Lower bounds from spin-reflection positivity for butalene in the Hubbard model

The molecule is C₆H₄, with the SMILES C1=CC2=C1C=C2. Its six carbons, numbered in that order, have one π orbital each, and the seven bonds are 1–2–3–4–5–6, 1–4 and 3–6. The Hamiltonian is H = −t Σ hᵢⱼ + U Σ nᵢ↑nᵢ↓, where hᵢⱼ = Σσ (c†ᵢσ cⱼσ + h.c.) hops along a bond. Here t = 1 and U = 1, so energies are in units of t.

E(M) is the lowest energy of this finite lattice model with six π electrons and Sᶻ = M, that is, with total spin at least M. We certify these energies and the spin gap.

Bounds are rounded outwards (lower ones down, upper ones up), unless marked ≈. Differences and percentages come from the printed numbers.

Atoms 1, 3 and 5 form one sublattice, against three in the other, and we start from half the difference, M = 0. Exchange particles and holes for the down spins, with a sign on one sublattice. A state becomes a 20×20 matrix W, indexed by the occupations a of three up electrons and b of three down holes. H acts as L(W) = TW + WT + D∘W, where T is the spinless hopping, ∘ multiplies entries, and D(a, b) = 3 − a·b. The cross term is minus a Gram matrix.

Replacing a Hermitian W by |W| can't raise that term and changes no other, so some lowest state has W₀ ⪰ 0 (Lieb). If W ≻ 0 and L(W) ⪰ eW, then E(0) tr(W₀W) = tr(W₀L(W)) ≥ e tr(W₀W). This matrix form of Barta's bound needs only 20×20 factorizations for 400 amplitudes. The Hückel levels are ±2.414, ±1 and ±0.414. W = 1 has L(W) = 2T, so the lowest three give e ≈ 2×(−3.828) = −7.656. The best determinant found gives −6.15685 and a converged Lanczos vector −6.28186. Errors below are measured from the latter, as shares of the correlation energy between the two, 0.12501.

The matrix exp(−βT) is a projected spin-density-wave state, and multiplying its entries by exp(−gD), a Gutzwiller factor, keeps it positive. With tr W² = 1 and δ = 10⁻⁷ added to the diagonal, the largest e and the Rayleigh quotient bracket E(0) (a dash is below −100):

β | g = 0 | g = 0.05 | g = 0.1 | g = 0.2 | g = 0.3
0.3 | [−6.90, −3.9] | [−6.93, −3.7] | [−6.95, −3.6] | [−7.00, −3.4] | [−7.04, −3.1]
0.5 | [−6.66, −5.0] | [−6.68, −4.9] | [−6.71, −4.8] | [−6.76, −4.6] | [−6.82, −4.4]
0.7 | [−6.62, −5.64] | [−6.55, −5.58] | [−6.56, −5.51] | [−6.61, −5.33] | [−6.67, −5.1]
1.5 | [–, −6.16] | [−20, −6.184] | [−8.0, −6.190] | [−6.376, −6.15] | [−6.44, −6.07]
3 | [–, −6.184] | [−35, −6.227] | [−17, −6.256] | [−9.0, −6.2719] | [−7.08, −6.233]
10 | [–, −6.15] | [−57, −6.203] | [−41, −6.235] | [−52, −6.259] | [−61, −6.229]

The best lower bound here, at β = 1.5 and g = 0.2, errs by 75%, and the best upper bound, at β = 3 and g = 0.2, by 8.0%. The latter state's own lower bound is worse than that of W = 1. Lanczos vectors grown from W = 1 needn't be positive, so δ is tuned for their lower bounds.

steps | least eigenvalue of W | δ | E(0) ≥ | error | E(0) ≤ | error
4 | −0.03 | 0.1 | −6.55 | 214% | −5.756 | 421%
8 | −0.002 | 0.03 | −6.354 | 58% | −6.2769 | 4.0%
12 | 6×10⁻⁴ | 0.003 | −6.2867 | 3.9% | −6.28185 | 0.0080%

After 30 Lanczos steps, W's eigenvalues begin 0.981, 0.148, 0.086, 0.065 and 0.038. With δ = 10⁻⁷ it proves −6.28187 ≤ E(0) ≤ −6.28186, in 0.01 s. Other sectors go the same way.

M | size of W | free electrons | E(M) ≥ | E(M) ≤ | E(M) − E(M − 1)
0 | 20 | −7.656 | −6.2819 | −6.2818 | –
1 | 15 | −6.828 | −5.6157 | −5.6156 | [0.6661, 0.6663]
2 | 6 | −4.828 | −4.0501 | −4.0500 | [1.5655, 1.5657]
3 | 1 | 0.000 | 0.0000 | 0.0000 | [4.0500, 4.0501]

So the ground state is a singlet, and the lowest state of higher spin is 0.6661 to 0.6663 above it, against 0.828 for free electrons.